Onsager's bound for 90 line charges in a quartic trap

90 classical line charges (or point vortices) move in a plane, each of charge q = 1. A pair at distance r has the energy −qq′ ln r, and the trap gives each particle ρ⁴/4 + 2ρ²/2, where ρ is its distance from the centre. Enclose the lowest energy E₀.

Bounds are rounded outwards (lower ones down, upper ones up). Gaps come from the printed bounds.

Onsager's idea is to smear each charge over a disc of radius a. By Newton's theorem that can only lower the repulsions, and it adds the self-energy q²(1/8 − ½ ln a). The result is a charged fluid, whose energy is convex in its density, so it can't lie below the fluid's equilibrium.

Averaging over the disc takes ρ² to ρ² + (1/2)a² and ρ⁴ to ρ⁴ + 2a²ρ² + (1/3)a⁴. With a = 0.28 (the best in a scan by steps of 0.01), a disc in the well W = ρ⁴/4 + 1.9216ρ²/2 thus has the true trap energy plus 0.038176. In equilibrium Gauss's law puts the charge y = ρW′ = ρ⁴ + 1.9216ρ² within ρ, so the fluid runs from ρ = 0 to R = 2.92824, where y = 90. Its energy ∫ (−y ln ρ + W) dy is the rise of 0.1875ρ⁸ + 1.12093ρ⁶ + 1.3847ρ⁴ between them, less 4050 ln R, which is −2529.284 with the unrounded edges and coefficients. Correcting 90 trap energies, and removing 90 self-energies of 0.76148, gives E₀ ≥ −2601.26. These other radii do worse:
a | coefficient of ρ²/2 | outer edge | self-energy | lower bound
0.08 | 1.9936 | 2.923 | 1.3879 | −2636.9
0.18 | 1.9676 | 2.925 | 0.9824 | −2607.9
0.38 | 1.8556 | 2.933 | 0.6088 | −2606.6
0.48 | 1.7696 | 2.94 | 0.492 | −2620.7
0.68 | 1.5376 | 2.958 | 0.3178 | −2671.2
In every row, the inner edge is 0.

The best of 300 numerical descents gives −2601.26 ≤ E₀ ≤ −2599.07. Its particles lie at these ρ:
fluid | crystal | 2a | median distance to the nearest particle
0.00–2.93 | 6 at 0.93–0.95, 17 at 1.61–1.76, 28 at 2.23–2.31, 39 at 2.72–2.73 | 0.56 | 0.47

Overlapping discs account for 12.8% of the gap (uncertified, from unrounded values): 111 pairs within 0.56, the closest at 0.42. The rest is the smeared crystal's energy above the fluid's. Relative to Σq² = 90, the gap is 2.4%.